Replacing the long-range repulsion in an acyclic C₁₀H₁₂ non-Kekulé diradical by a short-range lower bound

The molecule is C₁₀H₁₂, with the SMILES [CH2]C(=C)C(=C)C(=C)C([CH2])=C. Its 10 carbons, numbered in that order, have one π orbital each, and the nine bonds are 1–2–3, 4–5, 6–7, 8–9, 2–4, 4–6, 6–8 and 8–10. The Hamiltonian is H = −t Σ hᵢⱼ + U Σ nᵢ↑nᵢ↓ + Σ Vᵢⱼ(nᵢ − 1)(nⱼ − 1), where hᵢⱼ = Σσ (c†ᵢσ cⱼσ + h.c.) hops along a bond. Here t = 2.4 eV and U = 11.26 eV. The geometry is idealized as flat, with bonds of 1.4 Å and 120° angles; 1–2–4–5, 2–4–6–8 and 4–6–8–9 are trans. The last sum has each pair of atoms once. At r Å apart, Vᵢⱼ is Ohno's form U/√(1 + (Ur/14.4)²) rounded to 0.01 eV, which at the shortest distances gives 7.59 eV at 1.40 Å, 5.25 eV at 2.425 Å and 4.68 eV at 2.80 Å.

E₀ is the lowest energy of this finite Pariser–Parr–Pople model with 10 π electrons. How much of the repulsion can a short-range model keep, while staying below it as an operator?

Bounds are rounded outwards (lower ones down, upper ones up), and the uniform repulsion W is rounded down. Errors come from the printed numbers.

Up to one-body terms the repulsion is ½Σᵢⱼ Vᵢⱼnᵢnⱼ, with Vᵢᵢ = U. Its rows for inequivalent atoms are:
atom 1: 11.26, 7.59, 5.25, 5.25, 3.67, 4.68, 5.25, 3.28, 2.77, 2.77
atom 2: 7.59, 11.26, 7.59, 7.59, 5.25, 5.25, 4.68, 3.67, 2.87, 3.28
atom 3: 5.25, 7.59, 11.26, 5.25, 4.68, 3.67, 3.28, 2.87, 2.31, 2.77
atom 4: 5.25, 7.59, 5.25, 11.26, 7.59, 7.59, 5.25, 5.25, 3.67, 4.68
atom 5: 3.67, 5.25, 4.68, 7.59, 11.26, 5.25, 3.67, 4.68, 3.28, 5.25

Put xᵢ = nᵢ − 1, so that Σxᵢ = 0; all eigenvalues below are on such neutral vectors. If V − W is positive semidefinite on them, dropping ½x·(V − W)x can only lower the energy. This is Onsager's argument, and it leaves the repulsion W and a one-body potential. The simpler model's ground state, tried in the full H, also gives an upper bound. A uniform on-site W can be as large as V's least eigenvalue, 1.728 eV, whose charge pattern is (0.11, −0.38, 0.13, 0.54, −0.18, −0.54, 0.18, 0.38, −0.13, −0.11). With W = 1.72 eV, the dropped term's mean in H's numerical ground state is spread over V's eigenvectors as follows.

eigenvalue v | ⟨x²⟩ along it | ½(v − 1.72)⟨x²⟩
1.728 | 0.6390 | 0.003
2.195 | 0.6130 | 0.146
3.054 | 0.5345 | 0.357
4.581 | 0.4777 | 0.683
5.003 | 0.2419 | 0.397
5.665 | 0.2518 | 0.497
8.332 | 0.0978 | 0.323
9.832 | 0.1801 | 0.730
16.672 | 0.0288 | 0.215

A small semidefinite program then chooses, for each of three ranges, a W that is positive semidefinite on neutral vectors and makes that mean nearly least, and V − W ⪰ 0 is checked exactly after rounding. The table has one entry of each symmetry class where some W isn't 0.

atom or pair | V | W on-site | W up to one bond | W up to two bonds
1 | 11.26 | 4.87 | 3.76 | 7.69
2 | 11.26 | 0.78 | 4.42 | 7.43
3 | 11.26 | 4.73 | 5.57 | 8.34
4 | 11.26 | 1.38 | 3.86 | 5.19
5 | 11.26 | 3.20 | 4.64 | 3.35
1–2 | 7.59 | 0 | 1.33 | 4.17
2–3 | 7.59 | 0 | 1.73 | 4.55
2–4 | 7.59 | 0 | 1.27 | 2.89
4–5 | 7.59 | 0 | 1.17 | 0.95
4–6 | 7.59 | 0 | 1.16 | 2.38
1–3 | 5.25 | 0 | 0 | 2.84
1–4 | 5.25 | 0 | 0 | 1.25
2–5 | 5.25 | 0 | 0 | 0.49
2–6 | 5.25 | 0 | 0 | 0.61
3–4 | 5.25 | 0 | 0 | 0.93
4–7 | 5.25 | 0 | 0 | 0.50

Each interacting model's energy is certified by Barta's inequality in Lieb's cone of spin-reflection-positive states, in about 0.5 s. The best determinant found, which breaks spin symmetry with |n↑ − n↓| up to 0.69, gives −17.265 eV, which is 1.179 eV above the last row's upper bound. Errors are measured from that bound, as shares of this correlation energy.

W | largest eigenvalue of V − W | dropped term's mean in H's state | Σ⟨nᵢ↑nᵢ↓⟩ in the simpler model | E₀ ≥ | E₀ ≤ | lower bound's error
none (Hartree) | 16.67 | 5.986 | degenerate | −26.058 | – | 646%
uniform on-site | 14.95 | 3.351 | 1.94 | −22.453 | −17.592 | 340%
on-site | 13.79 | 2.043 | 1.72 | −20.767 | −18.100 | 197%
up to one bond | 9.83 | 1.156 | 1.66 | −19.721 | −18.295 | 108%
up to two bonds | 6.14 | 0.662 | 1.62 | −19.190 | −18.330 | 63%
all of V | 0.00 | 0.000 | 1.53 | −18.445 | −18.444 | –

Cutting V off in the fluctuations x, while keeping the one-body potential, isn't safe. Taking U alone or U and the bonds' Vᵢⱼ as W leaves least eigenvalues of −9.53 and −11.30 eV in V − W, and gives energies of about −10.684 and −19.910 eV, the first of which is above E₀.